Hydrogen in a spherical cavity with a harmonic potential: hypervirial bounds

In atomic units, H = −½∇² − 1/r + 0.0002r² acts in the 3D continuum region r < 12, with ψ = 0 at r = 12. Use moments of the density to locate E, the second level with ℓ = 3, and its force on the wall at r = R = 12, meaning −∂E/∂R at fixed potential. Levels are counted within that sector.

Bounds, including intermediate ones, are rounded outwards (lower ones down, upper ones up). Gaps come from the printed numbers.

With r = 12x and e = 288E, u = r × (radial function) obeys −u″ + Qu = eu, where Q = 12/x² − 24/x + (5184/625)x². Let ∫u² dx = 1 and w = u′(1)². For g(0) = 0, the commutator with g∂ + ∂g gives ⟨Dg⟩ = g(1)w, where Dg = ½g‴ + 2(e − Q)g′ − Q′g. So
  g = x: w = 2e + 24⟨1/x⟩ − (20736/625)⟨x²⟩
  g = x²: w = 4e⟨x⟩ − 24⟨1/x⟩ + 72 − (31104/625)⟨x³⟩
  g = x³: w = 6e⟨x²⟩ − 45 + 120⟨x⟩ − (41472/625)⟨x⁴⟩
  g = x⁴: w = 8e⟨x³⟩ − 60⟨x⟩ + 168⟨x²⟩ − (10368/125)⟨x⁵⟩
  g = x⁵: w = 10e⟨x⁴⟩ − 66⟨x²⟩ + 216⟨x³⟩ − (62208/625)⟨x⁶⟩
  g = x⁶: w = 12e⟨x⁵⟩ − 60⟨x³⟩ + 264⟨x⁴⟩ − (72576/625)⟨x⁷⟩
  g = x⁷: w = 14e⟨x⁶⟩ − 39⟨x⁴⟩ + 312⟨x⁵⟩ − (82944/625)⟨x⁸⟩
  g = x⁸: w = 16e⟨x⁷⟩ + 360⟨x⁶⟩ − (93312/625)⟨x⁹⟩
If Dg > 0 inside and g(1) ≤ 0, the two sides have opposite signs, so no level has that e. Dg is linear in e, so checking two energies excludes all between. The windows below are placed knowing the levels, from local-energy bounds.

g = 2x − 34x² + 244x³ − 914x⁴ + 1865x⁵ − 2076x⁶ + 1183x⁷ − 270x⁸ has g(1) = 0 and
  x·Dg = e(4x − 136x² + 1464x³ − 7312x⁴ + 18650x⁵ − 24912x⁶ + 16562x⁷ − 4320x⁸) + 864 − 13428x + 84120x² − (172942722/625)x³ + (330682536/625)x⁴ − (381494793/625)x⁵ + (55613352/125)x⁶ − (35353584/125)x⁷ + (150667776/625)x⁸ − (98122752/625)x⁹ + (5038848/125)x¹⁰.
At e = 28 that is 864 − 13316x + 80312x² − (147322722/625)x³ + (202722536/625)x⁴ − (55119793/625)x⁵ − (31578648/125)x⁶ + (22613416/125)x⁷ + (75067776/625)x⁸ − (98122752/625)x⁹ + (5038848/125)x¹⁰, which stays above 1.3 on 0 < x < 1, coming closest near x = 0.77.
At e = 38 that is 864 − 13276x + 78952x² − (138172722/625)x³ + (157022536/625)x⁴ + (61442707/625)x⁵ − (62718648/125)x⁶ + (43315916/125)x⁷ + (48067776/625)x⁸ − (98122752/625)x⁹ + (5038848/125)x¹⁰, which stays above 0.78 on 0 < x < 1, coming closest near x = 0.43.
This excludes 28 ≤ e ≤ 38.

g = 8x − 120x² + 751x³ − 2345x⁴ + 3322x⁵ − 6550x⁷ + 8904x⁸ − 5068x⁹ + 1098x¹⁰ has g(1) = 0 and
  x·Dg = e(16x − 480x² + 4506x³ − 18760x⁴ + 33220x⁵ − 91700x⁷ + 142464x⁸ − 91224x⁹ + 21960x¹⁰) + 3072 − 42435x + 230820x² − (383423388/625)x³ + (90440496/125)x⁴ + (128510778/625)x⁵ − (46227408/25)x⁶ + (1606695024/625)x⁷ − 1909632x⁸ + (34248528/25)x⁹ − (830850048/625)x¹⁰ + (105090048/125)x¹¹ − (125224704/625)x¹².
At e = 43 that is 3072 − 41747x + 210180x² − (262324638/625)x³ − (10394504/125)x⁴ + (1021298278/625)x⁵ − (46227408/25)x⁶ − (857742476/625)x⁷ + 4216320x⁸ − (63817272/25)x⁹ − (240675048/625)x¹⁰ + (105090048/125)x¹¹ − (125224704/625)x¹², which stays above 2 on 0 < x < 1, coming closest near x = 0.49.
At e = 51 that is 3072 − 41619x + 206340x² − (239794638/625)x³ − (29154504/125)x⁴ + (1187398278/625)x⁵ − (46227408/25)x⁶ − (1316242476/625)x⁷ + 5356032x⁸ − (82062072/25)x⁹ − (130875048/625)x¹⁰ + (105090048/125)x¹¹ − (125224704/625)x¹², which stays above 0.67 on 0 < x < 1, coming closest near x = 0.45.
This excludes 43 ≤ e ≤ 51.

Local-energy bounds show that the second level is the only one between e = 51 and 103, with the next Δ ≈ 73.1 higher. For each degree of g, linear programs extend chains of excluded windows inwards from those two values until the steps become small, each aimed part of the way to the known level and checked exactly. On what is left, any g with g(1) = 1 puts w between the extremes of Dg.
degree | new windows | e ≥ | e ≤ | gap/Δ | w ≥ | w ≤ | seconds
4 | 0 | 51 | 103 | 0.71 | – | – | 0.05
6 | 0 | 51 | 103 | 0.71 | – | – | 0.07
8 | 0 | 51 | 103 | 0.71 | – | – | 0.09
10 | 3 | 57 | 103 | 0.63 | – | – | 0.2
12 | 14 | 63.9 | 71.2 | 0.10 | 161 | 177 | 0.6
14 | 11 | 65.52 | 66.42 | 0.012 | 165.1 | 167.0 | 0.7
16 | 11 | 65.911 | 66.002 | 0.0012 | 165.95 | 166.15 | 0.9
The best of these give 0.22885 ≤ E ≤ 0.22918, and the force w/(2R³) = w/3456 lies between 0.048017 and 0.048076.

The eigenfunction has e ≈ 66.0, ⟨1/x⟩ ≈ 1.964, ⟨x⟩ ≈ 0.5888 and ⟨x²⟩ ≈ 0.3916 (uncertified), so the first relation reads w ≈ 132.0 + 47.1 − 13.0 ≈ 166.